A nuclear rotor with two frozen quasiparticles at spin 9: bounds from sums of squares

A rigid core with rotational constants a_k = 5, 2, 3 carries a fixed angular momentum j = (9/2, 0, 11/2). Its energy is Σ a_k (S_k − j_k)², less the constant 192. On the 19 states of S = 9, with [S_x, S_y] = iS_z,
H = 5 S_x² + 2 S_y² + 3 S_z² − 45 S_x − 33 S_z.
Bound the lowest eigenvalue E.

After allowing for any numerical error, bounds are rounded outwards (lower ones down, upper ones up). Gaps and percentages come from the printed numbers, unless stated otherwise.

A coherent state along the unit vector n has ⟨S_x²⟩ = 76.5 n_x² + 4.5, so ⟨H⟩ = 382.5 n_x² + 153 n_y² + 229.5 n_z² − 405 n_x − 297 n_z + 45. At n = (0.6, 0, √0.64), E ≤ −151.01. At the unrounded minimum the curvatures of ⟨H⟩/S are 24.19 and 63.01, so harmonic fluctuations would lower its −151.021 by (√63.01 − √24.19)²/4, to −153.300 (uncertified). With m the projection on the unrounded best n, the states m = 8 and 7 lie 43.6 and 88.4 above m = 9, and |⟨9|H|7⟩| ≈ 14.1. Mixing m ≥ 7 gives E ≤ −153.240, m ≥ 5 gives E ≤ −153.380 and m ≥ 1 gives E ≤ −153.390.

Berezin–Lieb. H is an integral over coherent-state projectors, which resolve the identity, of a function found by S_x → 10 n_x and S_x² → 10·10.5 n_x² − 5. So E is at least that function's minimum on the sphere. The function is 525 n_x² + 210 n_y² + 315 n_z² − 450 n_x − 330 n_z − 50. Adding −115.5 (n² − 1) and completing squares, E ≥ −50 + 115.5 − 225²/409.5 − 165²/199.5 ≥ −194.60.

Real squares. Adding −0.9 times the Casimir S_x² + S_y² + S_z² = 90 gives H − 81 = 4.1 S_x² + 1.1 S_y² + 2.1 S_z² − 45 S_x − 33 S_z. Completing each square, E ≥ 81 − 22.5²/4.1 − 16.5²/2.1 ≥ −172.12. Equality would need the sharp values S_x ≈ 5.49, S_y = 0 and S_z ≈ 7.86, against ΔS_x ΔS_y ≥ |⟨S_z⟩|/2 ≈ 3.93.

Complex squares are positive too, and bring in the commutators:
A = 4.17 S_x + 1.94 iS_y − 22.12, A†A = 17.3889 S_x² + 3.7636 S_y² − 184.4808 S_x − 8.0898 S_z + 489.2944,
B = 2.17 S_z − 0.76 iS_y − 15.53, B†B = 0.5776 S_y² + 4.7089 S_z² − 1.6492 S_x − 67.4002 S_z + 241.1809.
With −0.83 times the Casimir,
H − 74.7 = 4.17 S_x² + 1.17 S_y² + 2.17 S_z² − 45 S_x − 33 S_z = A†A/4.17 + B†B/2.17 + r S_y² − 22.12²/4.17 − 15.53²/2.17,
where r = 1.17 − 1.94²/4.17 − 0.76²/2.17 ≈ 0.0013 > 0. So E ≥ 74.7 − 22.12²/4.17 − 15.53²/2.17 ≥ −153.79.

Diagonalization gives E ≤ −153.39058, which is about 2.37 below the best coherent state's −151.021. Gaps are shares of that 2.37. The ground state's unrounded moments give ⟨A†A/4.17⟩ ≈ 0.13, ⟨B†B/2.17⟩ ≈ 0.25 and ⟨r S_y²⟩ ≈ 0.0091. The harmonic estimate is too high by 3.8%. The best sums of squares of polynomials of degree d in the spin give these bounds, beside the (uncertified) moments of their dual solutions. Each row has its own certificate, which isn't printed, so d = 1 can beat the rounded squares above.
d | operators | E ≥ | gap | ⟨S_x²⟩ | ⟨S_y²⟩ | ⟨S_z²⟩ | ⟨S_x⟩ | ⟨S_z⟩ | time
1 | 4 | −153.76868 | 16% | 29.91 | 7.69 | 52.40 | 5.31 | 7.18 | 30 ms
2 | 9 | −153.39059 | 0.00042% | 30.15 | 7.11 | 52.74 | 5.32 | 7.19 | 60 ms
exact | – | −153.39059 | – | 30.15 | 7.11 | 52.74 | 5.32 | 7.19 | –

For other spins, with the linear terms multiplied by S/9, the energy, that scale and each method's gap are below. The row S = 9 uses the figures above, and the others unrounded ones.
S | E ≤ | scale | Berezin–Lieb | real squares | d = 1 | d = 2
2 | −2.96 | 0.349 | 2705% | 1114% | 94% | ≤0.01%
9/2 | −31.76 | 1.06 | 1959% | 864% | 34% | ≤0.01%
9 | −153.39 | 2.37 | 1739% | 790% | 16% | 0.00042%
18 | −665.71 | 5.01 | 1639% | 755% | 7.7% | ≤0.01%
36 | −2766.53 | 10.3 | 1592% | 739% | 3.8% | ≤0.01%